Casimir bounds for Mn₁₁ as an 11-site fragment of the triangular lattice

Sites 1, 2, 5, 9, 10, 11 are Mn²⁺ (s = 5/2); sites 3, 6, 7 are Mn³⁺ (s = 2); sites 4, 8 are Mn⁴⁺ (s = 3/2). H = Σ J Sᵢ·Sⱼ over 16 bonds (model values, cm⁻¹):
J = 60 on 3–4, 4–6, 6–8, 7–8
J = 12 on 3–6, 6–7
J = 4 on 1–4, 4–5, 8–9, 8–10
J = 3 on 1–2, 1–5, 2–5, 9–10, 9–11, 10–11
Bound E₀, the lowest of its 9.3×10⁷ energies, by splitting H into solvable pieces.

Bounds are rounded outwards (lower ones down, upper ones up). Gaps, the slack and its shares come from the printed numbers.

If H is a sum of pieces, E₀ is at least the sum of their lowest eigenvalues. S(A) sums the spins on the sites A, so S(A)² = Σ s(s+1) + 2Σ Sᵢ·Sⱼ. Two such spins of sizes a and b, coupled to c (written a ⊗ b → c), have S(A)·S(B) = [c(c+1) − a(a+1) − b(b+1)]/2. Images are under the 8 symmetries generated by (9 10), (1 5) and (1 9)(2 11)(3 7)(4 8)(5 10).

Minimizing each bond, E₀ ≥ −6×3×(5/2)×(5/2 + 1) − 4×4×(3/2)×(5/2 + 1) − 4×60×(3/2)×(2 + 1) − 2×12×2×(2 + 1) = −1465.5. That would need S₆·S(3,4,7,8) = −2×6 − 2×4.5 = −21, below its minimum −16.

A star is a site with some of its neighbours. A linear program shares the couplings among stars:
  4 S₄·S(1,3,5,6) ≥ −4×(3/2)×(9 + 1) = −60; likewise S₈·S(6,7,9,10)
  6 S₆·S(3,4,7,8) ≥ −6×2×(7 + 1) = −96
  1.5 S₁·S(2,5) ≥ −1.5×(5/2)×(5 + 1) = −22.5; likewise S₅·S(1,2), S₉·S(10,11) and S₁₀·S(9,11)
  1.5 S₂·S(1,5) ≥ −1.5×(5/2)×(5 + 1) = −22.5; likewise S₁₁·S(9,10)
  6 S₃·S(4,6) ≥ −6×2×(7/2 + 1) = −54; likewise S₇·S(6,8)
  50 S₄·S(3,6) ≥ −50×(3/2)×(4 + 1) = −375; likewise S₈·S(6,7)
Pairs in several pieces get their full J: 2×1.5 = 3 on 1–2, 1–5; 50 + 6 + 4 = 60 on 3–4, 4–6; 2×6 = 12 on 3–6 (and pairs equivalent by symmetry). So E₀ ≥ −2×60 − 96 − 4×22.5 − 2×22.5 − 2×54 − 2×375 = −1209. No weights do better: ⟨Sᵢ·Sⱼ⟩ = −7.5 on 1–2, 1–5, 2–5, 9–10, 9–11, 10–11; −3.75 on 1–4, 4–5, 8–9, 8–10; −4.25 on 3–4, 7–8; −4.75 on 3–6, 6–7; −3.25 on 4–6, 6–8 obeys all such inequalities at this energy. But it makes S(1,2,5)² = 26.25 + 2×(−3×7.5) = −18.75, below its minimum 0.75.

Adding triangles:
  4 S₄·S(1,3,5,6) ≥ −4×(3/2)×(9 + 1) = −60; likewise S₈·S(6,7,9,10)
  1.5 S(1,2,5)² ≥ 1.5×(1/2)×(3/2) = 1.125; likewise S(9,10,11)²
  6 S(3,4,6)² ≥ 6×(1/2)×(3/2) = 4.5; likewise S(6,7,8)²
  44 S₄·S(3,6) ≥ −44×(3/2)×(4 + 1) = −330; likewise S₈·S(6,7)
Pairs in several pieces get their full J: 44 + 12 + 4 = 60 on 3–4, 4–6 (and pairs equivalent by symmetry). Subtract the squares' s(s+1) terms, 12×3.75 + 9×8.75 + 24×6 = 267.75. So E₀ ≥ −2×60 + 2×1.125 + 2×4.5 − 2×330 − 267.75 = −1036.5. Bicliques such as S(1,5)·S(2,4) gain nothing.

S(A)², S(B)² and S(A)·S(B) commute, so mixed pieces are solvable too, bonded or not:
  −0.8 S(1,5)·S(3,4,6) + 0.2 S(1,5)² + 0.5 S(3,4,6)² is least at 5 ⊗ 7/2 → 17/2: −0.8×17.5 + 0.2×30 + 0.5×15.75 = −0.125 [2 images]
  4.8 S₄·S(1,3,5,6) + 0.4 S(1,3,5,6)² is least at 3/2 ⊗ 9 → 15/2: 4.8×(−15) + 0.4×90 = −36 [2 images]
  3 S₂·S(1,5) + 0.9 S(1,5)² is least at 5/2 ⊗ 4 → 3/2: 3×(−12.5) + 0.9×20 = −19.5 [2 images]
  54.2 S₄·S(3,6) + 5.1 S(3,6)² is least at 3/2 ⊗ 4 → 5/2: 54.2×(−7.5) + 5.1×20 = −304.5 [2 images]
Pairs in several pieces get their full J: 0.8 − 0.8 = 0 on 1–3, 1–6; 4.8 − 0.8 = 4 on 1–4; 1.8 + 0.8 + 0.4 = 3 on 1–5; 54.2 + 4.8 + 1 = 60 on 3–4, 4–6; 10.2 + 1 + 0.8 = 12 on 3–6 (and pairs equivalent by symmetry). Subtract the squares' s(s+1) terms, 6×8.75 + 24×6 + 1×3.75 = 200.25. So E₀ ≥ −2×0.125 − 2×36 − 2×19.5 − 2×304.5 − 200.25 = −920.5.

Any state's mean energy bounds E₀ from above. A collinear state with 2, 4, 8, 11 down frustrates 1–5, 3–6, 6–7, 9–10 and gives −4×180 − 4×18.75 − 4×15 + 2×18.75 + 2×48 = −721.5. In a coupled state Sᵢ acts as gᵢS(A) (projection theorem), with g = 1 at first. Joining A to B adds the energy K times the product S(A)·S(B), where K = Σ J gᵢgⱼ over the bonds between them:
  Align S(6,7) to 4: g = 1/2, inner bonds 12×4 = 48.
  S(6,7) with S₈, 4 ⊗ 3/2 → 5/2: product (8.75 − 20 − 3.75)/2 = −7.5, K = 2×60×(1/2) = 60, energy −450; g scales by (20 − 7.5)/8.75 = 10/7 and −3/7.
  S₃ with S(6,7,8), 2 ⊗ 5/2 → 9/2: product (24.75 − 6 − 8.75)/2 = 5, K = 12×(5/7) = 60/7, energy 300/7; g scales by (6 + 5)/24.75 = 4/9 and 5/9.
  S(3,6,7,8) with S₄, 9/2 ⊗ 3/2 → 3: product (12 − 24.75 − 3.75)/2 = −8.25, K = 60×(4/9) + 60×(25/63) = 1060/21, energy −2915/7; g scales by (24.75 − 8.25)/12 = 11/8 and −3/8.
  S₉ with S₁₀, 5/2 ⊗ 5/2 → 4: product (20 − 8.75 − 8.75)/2 = 1.25, K = 3, energy 3.75; g scales by 1/2 and 1/2.
  S(9,10) with S₁₁, 4 ⊗ 5/2 → 3/2: product (3.75 − 20 − 8.75)/2 = −12.5, K = 2×3×(1/2) = 3, energy −37.5; g scales by (20 − 12.5)/3.75 = 2 and −1.
  S₁ with S₅, 5/2 ⊗ 5/2 → 4: product (20 − 8.75 − 8.75)/2 = 1.25, K = 3, energy 3.75; g scales by 1/2 and 1/2.
  S(1,5) with S(3,4,6,7,8), 4 ⊗ 3 → 7: product (56 − 20 − 12)/2 = 12, K = 2×4×(−3/8)×(1/2) = −1.5, energy −18; g scales by (20 + 12)/56 = 4/7 and 3/7.
  S(1,3…8) with S(9,10,11), 7 ⊗ 3/2 → 17/2: product (80.75 − 56 − 3.75)/2 = 10.5, K = 2×4×(−55/392) = −55/49, energy −165/14; g scales by (56 + 10.5)/80.75 = 14/17 and 3/17.
  S(1,3…11) with S₂, 17/2 ⊗ 5/2 → 6: product (42 − 80.75 − 8.75)/2 = −23.75, K = 2×3×(4/17) = 24/17, energy −570/17.
So E₀ ≤ 48 − 450 + 300/7 − 2915/7 + 2×3.75 − 37.5 − 18 − 165/14 − 570/17 < −868.88, with S = 6.

method | certified E₀ | relative gap to −895.45
16 bonds | ≥ −1465.50 | 64%
+ 53 stars | ≥ −1209.00 | 35%
+ 6 triangles | ≥ −1036.50 | 16%
+ 2 bicliques | ≥ −1036.50 | 16%
8 pieces as above | ≥ −920.50 | 2.8%
best mixed pieces found on pairs, ≤ 6 connected sites, stars or bicliques (0.3 s) | ≥ −919.80 | 2.7%
SDP, ⟨O†O⟩ ≥ 0 for O linear in the spins (21 moments, <0.1 s) | ≥ −1139.00 | 27%
SDP, O quadratic (442 moments, 0.4 s) | ≥ −898.00 | 0.28%
collinear | ≤ −721.50 | 19%
coupled | ≤ −868.88 | 3.0%
matrix-product state (80 multiplets kept, S = 6, 5 s) | ≤ −895.45 | 0

Uncertified ⟨Sᵢ·Sⱼ⟩, averaged over images, in the matrix-product state (coupled state in brackets): −6.10 (−5.92) on 1–2, −2.25 (−1.86) on 1–4, 1.25 (1.25) on 1–5, −3.80 (−3.71) on 3–4, 3.76 (3.79) on 3–6, −3.57 (−3.51) on 4–6. The last split's slack, −895.45 + 920.5 = 25.05, divides among its pieces by how far their means in that state (from unrounded correlations) exceed their minima:
piece | mean | minimum | share with images
4.8 S₄·S(1,3,5,6) + 0.4 S(1,3,5,6)² | −30.53 | −36 | 44%
54.2 S₄·S(3,6) + 5.1 S(3,6)² | −299.7 | −304.5 | 38%
−0.8 S(1,5)·S(3,4,6) + 0.2 S(1,5)² + 0.5 S(3,4,6)² | 1.2 | −0.125 | 11%
3 S₂·S(1,5) + 0.9 S(1,5)² | −18.58 | −19.5 | 7%